A two-dimensional donor with Rashba and Dresselhaus couplings, in an in-plane Zeeman field

In effective atomic units, H = ½p² + ½σ_xp_y − 1.5σ_yp_x − 0.25σ_x − 1/r, with Pauli matrices σ. The Rashba and Dresselhaus constants are 1 and −0.5, with x along [110]. Enclose E, the lowest level with even parity under x → −x combined with σ_x, in the 2D continuum.

Bounds, including intermediate ones, are rounded outwards (lower ones down, upper ones up). Gaps and percentages come from the printed numbers.

Without the attraction, H₀ has the lowest band ½p² − √((½p_y − 0.25)² + (1.5p_x)²). At its minimum the spin makes an angle with the field whose cosine is 0.125, and the energy is E₀ = −1.5²/2 − 0.25²/4 = −73/64. Below, a label (m, spin) stands for its normalized projection on the mirror sector, so that m = 0 with ↑ has the spinor (|↑⟩ + |↓⟩)/√2.

Absorbing the coupling into a matrix gauge field costs at most (0.25 + 2.25)/2, so the diamagnetic inequality gives E ≥ −2 − 1.25 − 0.25 = −3.5. Giving 0.285p² to the attraction puts its lowest level in this sector, n = 1/2, at −2/0.57. Then the band of H₀ − 0.285p² starts at −1.5²/0.86 − 0.43·0.25²/4 ≥ −2.623. Together, E ≥ −6.132. From above, the trial function e^(−λr) with n, m, spin = 1/2, 0, ↑ has ⟨H⟩ = 0.5λ² − 2λ − 0.25, and λ = 2 gives E ≤ −2.25.

To prove E ≥ ε, show that H − ε has no negative eigenvalue. For a share t of the kinetic energy, write H − ε = [t(p² + λ²)/2 − 1/r] + W. The bracket is diagonal in the Sturmians, which are Coulomb functions with the common exponent λ and ⟨1/r⟩ = 1. Its entries are tλn − 1, with n = radial nodes + |m| + ½, so only the first few are negative. If W ≥ 0, then W ≥ WP(PWP)⁻¹PW for any projector P (Aronszajn), and with P on a few Sturmians that leaves a finite matrix. For one function φ, with w = ⟨s, Wφ⟩ on each Sturmian s, the determinant changes sign, so that one negative eigenvalue is lifted, if ⟨φ, Wφ⟩ + Σw²/(tλn − 1) < 0. Sturmians left out of a table have w = 0.

Take t = 0.42, λ = 3 and ε = −3.94. Then the band of H₀ − 0.21p² starts at −1.5²/1.16 − 0.58·0.25²/4 ≥ −1.94872. That is at least ε + tλ²/2 = −2.05, so W ≥ 0. For the single Sturmian φ with n, m, spin = 1/2, 0, ↑,
  Wφ = [0.87/r − 0.56 + ½σ_xp_y − 1.5σ_yp_x − 0.25σ_x]φ.
The table has each operator's element between s and φ at λ = 1. By scaling, w is their sum with the weights −0.56/3 ≈ −0.18667, 0.5, −1.5 and −0.25/3 ≈ −0.083333, plus 0.87 for s = φ.
s (n, m, spin) | overlap | σ_xp_y | σ_yp_x | σ_x | w | tλn − 1 | w²/(tλn − 1)
1/2, 0, ↑ | 1/2 | 0 | 0 | 1/2 | 0.73500 | −0.37 | −1.4601
3/2, 0, ↑ | −1/2 | 0 | 0 | −1/2 | 0.13500 | 0.89 | 0.020478
3/2, 1, ↑ | 0 | √2/4 | √2/4 | 0 | −0.35355 | 0.89 | 0.14045
3/2, 1, ↓ | 0 | √2/4 | −√2/4 | 0 | 0.70711 | 0.89 | 0.56180
The last column and ⟨φ, Wφ⟩ = 0.73500 add up to −0.0024 < 0. That lifts the bracket's only negative entry, so E ≥ −3.94.

A mixture φ = Σ c·s does better, at t = 0.44, λ = 2.5 and ε = −3.43. Then the band of H₀ − 0.22p² starts at −1.5²/1.12 − 0.56·0.25²/4 ≥ −2.01768. That covers ε + tλ²/2 = −2.055. With ⟨X⟩ for ⟨s, Xφ⟩ at λ = 2.5,
  w = ⟨s, Wφ⟩ = 1.4·n·c + 0.305⟨1⟩ + 0.5⟨σ_xp_y⟩ − 1.5⟨σ_yp_x⟩ − 0.25⟨σ_x⟩.
s (n, m, spin) | c | ⟨1⟩ | ⟨σ_xp_y⟩ | ⟨σ_yp_x⟩ | ⟨σ_x⟩ | w | tλn − 1 | w²/(tλn − 1)
1/2, 0, ↑ | 10 | 2.000 | −0.3536 | 1.061 | 2.000 | 5.342 | −0.45 | −63.42
3/2, 0, ↑ | 0 | −2.000 | 0 | 0 | −2.000 | −0.1100 | 0.65 | 0.019
3/2, 1, ↑ | 1 | 0.60000 | 3.5355 | 3.5355 | −1.2000 | −0.9525 | 0.65 | 1.396
3/2, 1, ↓ | −2 | −1.200 | 3.536 | −3.536 | 0.6000 | 2.356 | 0.65 | 8.540
5/2, 0, ↑ | 0 | 0 | 0.3536 | −1.061 | 0 | 1.768 | 1.75 | 1.786
5/2, 1, ↑ | 0 | −0.3464 | 0 | 0 | 0.6928 | −0.2789 | 1.75 | 0.044
5/2, 1, ↓ | 0 | 0.6928 | 0 | 0 | −0.3464 | 0.2979 | 1.75 | 0.051
5/2, 2, ↑ | 0 | 0 | −1.732 | −1.732 | 0 | 1.732 | 1.75 | 1.714
5/2, 2, ↓ | 0 | 0 | 0.8660 | −0.8660 | 0 | 1.732 | 1.75 | 1.714
Here Σ cw = 47.76 and the last column sums to −48.16. Their total is negative, so E ≥ −3.43.

Now P takes all Sturmians with n ≤ N. The upper bound is Rayleigh–Ritz's in the same shells, with its own λ, and both are checked in interval arithmetic.
N | functions | λ | t | lower | upper | gap/binding | seconds, given λ
1/2 | 1 | 2.8 | 0.45 | −3.94 | −2.2 | 0.79 | 0.009
3/2 | 4 | 2.6 | 0.42 | −3.413 | −3.20 | 0.097 | 0.009
5/2 | 9 | 2.6 | 0.41 | −3.347 | −3.315 | 0.015 | 0.009
9/2 | 25 | 2.6 | 0.41 | −3.33585 | −3.33536 | 2.2e-4 | 0.01
13/2 | 49 | 2.6 | 0.415 | −3.3356974 | −3.3356912 | 2.8e-6 | 0.02
19/2 | 100 | 2.6 | 0.41 | −3.3356956814 | −3.3356956736 | 3.6e-9 | 0.02
The binding energy obeys 2.1950706736 ≤ E₀ − E ≤ 2.1950706814, and relative gaps use its lower end. The earlier lower bounds fall short of the best upper one by 7.5% (diamagnetic inequality), 127% (shared kinetic energy), 28% (one-function projection) and 4.3% (mixture).

Perturbation theory from −2 adds −0.25 at first order, and −1.25 (|m| = 1) at second order. Its total, −3.500, is below the best lower bound by 7.5% of the binding energy.

Keeping only the lowest angular momenta, at N = 9/2 and the same λ, with t searched afresh:
max abs(m) | its weight in ψ at N = 19/2 (uncertified) | lower | upper
0 | 0.7653 | −3.89 | −2.2
1 | 0.2094 | −3.393 | −3.241
2 | 0.0224 | −3.3433 | −3.323
3 | 0.0026 | −3.33635 | −3.3344

The best Ritz function's moments (uncertified), with the first trial's in brackets, are ⟨1/r⟩ ≈ 4.18 (4.00), ⟨r⟩ ≈ 0.471 (0.500), ⟨σ_xp_y⟩ ≈ −0.299 (0), ⟨σ_yp_x⟩ ≈ 1.36 (0) and ⟨σ_x⟩ ≈ 0.609 (1.00).

Varying the Zeeman field:
Zeeman field | E₀ | binding at least | at most
0 | −1.125 | 2.0670 | 2.0671
0.125 | −289/256 | 2.1327 | 2.1328
0.25 | −73/64 | 2.1950 | 2.1951
0.5 | −1.1875 | 2.3082 | 2.3083
1 | −1.375 | 2.4788 | 2.4791

The sector's lowest level of H + gσ_x is concave in g, and its slope is the mean ⟨σ_x⟩. So the chords between lower bounds at ±g and E ≤ −3.3356956736 enclose that mean.
g | lower at g | lower at −g | mean ≥ | ≤
0.07 | −3.2936862192 | −3.3789911811 | 0.600 | 0.619
0.007 | −3.3314357118 | −3.3399685088 | 0.6085 | 0.6105
0.0008 | −3.3352081757 | −3.3361833551 | 0.60937 | 0.60961